The bottom of a frustrated band on an infinite decorated chain of three sites per cell

The operator cᵢ† puts a particle on site i. H is the sum of h over all shifts of the site numbers by multiples of 3. Enclose the lowest one-particle energy E₀ for
  (a) h = (−c₁†c₃ + c₂†c₃ − c₂†c₅ + c₃†c₄ + h.c.) + c₁†c₁ + c₂†c₂ + 2c₃†c₃
  (b) h = (c₁†c₃ + c₂†c₃ + c₂†c₅ + c₃†c₄ + h.c.) + 2c₁†c₁ + 2c₂†c₂ + 2c₃†c₃
  (c) h = (2c₁†c₃ + c₂†c₃ + 2c₂†c₅ + 2c₃†c₄ + h.c.) + 2c₂†c₂ + c₃†c₃
  (d) h = (2c₁†c₃ − c₂†c₃ + 2c₂†c₅ + c₃†c₄ + h.c.) + 2c₂†c₂ + c₃†c₃

Bounds are rounded outwards (lower ones down, upper ones up). Percentages come from the rounded numbers as printed.

(a) For amplitudes that gain a phase z = exp(ik) per cell, H becomes
  [1, 0, −1 + z⁻¹]
  [0, 1 − z − z⁻¹, 1]
  [−1 + z, 1, 2]
Making every hopping negative can only lower E₀, as replacing ψ by |ψ| shows. The least ratio Hψ/ψ of any positive ψ is then a lower bound (Barta). With all hoppings negative and z = 1, (4, 9, 5) goes to (−6, −14, −7), so E₀ ≥ −14/9 ≥ −1.56.

With the true signs, and x = cos k in [−1, 1], the leading minors of H + 1.4 are
  2.4
  −4.8x + 5.76 ≥ 0.96, least at x = 1
  −4x² − 7.52x + 12.384 ≥ 0.864, least at x = 1
The last is never negative and the others are positive, so by Sylvester's criterion E₀ ≥ −1.4. But det(H + 1.3) = −4x² − 6.58x + 10.557 is −0.023 at x = 1, so a level lies below −1.3.

Hence −1.4 ≤ E₀ ≤ −1.3, a gap of 3.8% of the upper bound's depth below the spectrum's mean (at 4/3). Numerically (uncertified) E₀ ≈ −1.3028, so the lower bound has 97% of the slack.

(b) Now H(z) is
  [2, 0, 1 + z⁻¹]
  [0, 2 + z + z⁻¹, 1]
  [1 + z, 1, 2]
With all hoppings negative and z = 1, (3, 5, 4) goes to (−2, −4, −3), so E₀ ≥ −4/5 = −0.8.

With the true signs, the leading minors of H + 0.5 are
  2.5
  5x + 6.25 ≥ 1.25, least at x = −1
  −4x² + 3.5x + 8.125 ≥ 0.625, least at x = −1
So E₀ ≥ −0.5. But det(H + 0.4) = −4x² + 2.72x + 6.624 is −0.096 at x = −1, so a level lies below −0.4.

Hence −0.5 ≤ E₀ ≤ −0.4, a gap of 4.2% of the upper bound's depth below the spectrum's mean (at 2). Numerically E₀ ≈ −0.4142, so the lower bound has 86% of the slack.

(c) Now H(z) is
  [0, 0, 2 + 2z⁻¹]
  [0, 2 + 2z + 2z⁻¹, 1]
  [2 + 2z, 1, 1]
With all hoppings negative and z = 1, (1, 1, 1) goes to (−4, −3, −4), so E₀ ≥ −4.

With the true signs, the leading minors of H + 3.6 are
  3.6
  14.4x + 20.16 ≥ 5.76, least at x = −1
  −32x² − 10.56x + 44.336 ≥ 1.776, least at x = 1
So E₀ ≥ −3.6. But det(H + 3.5) = −32x² − 13x + 39.125 is −5.875 at x = 1, so a level lies below −3.5.

Hence −3.6 ≤ E₀ ≤ −3.5, a gap of 2.2% of the upper bound's depth below the spectrum's mean (at 1). Numerically E₀ ≈ −3.5772, so the upper bound has 77% of the slack.

(d) Now H(z) is
  [0, 0, 2 + z⁻¹]
  [0, 2 + 2z + 2z⁻¹, −1]
  [2 + z, −1, 1]
With all hoppings negative and z = 1, (1, 1, 1) goes to (−3, −3, −3), so E₀ ≥ −3.

With the true signs, the leading minors of H + 2.6 are
  2.6
  10.4x + 11.96 ≥ 1.56, least at x = −1
  −16x² − 0.96x + 17.456 ≥ 0.496, least at x = 1
So E₀ ≥ −2.6. But det(H + 2.5) = −16x² − 3x + 14.375 is −4.625 at x = 1, so a level lies below −2.5.

Hence −2.6 ≤ E₀ ≤ −2.5, a gap of 2.9% of the upper bound's depth below the spectrum's mean (at 1). Numerically E₀ ≈ −2.5906, so the upper bound has 91% of the slack.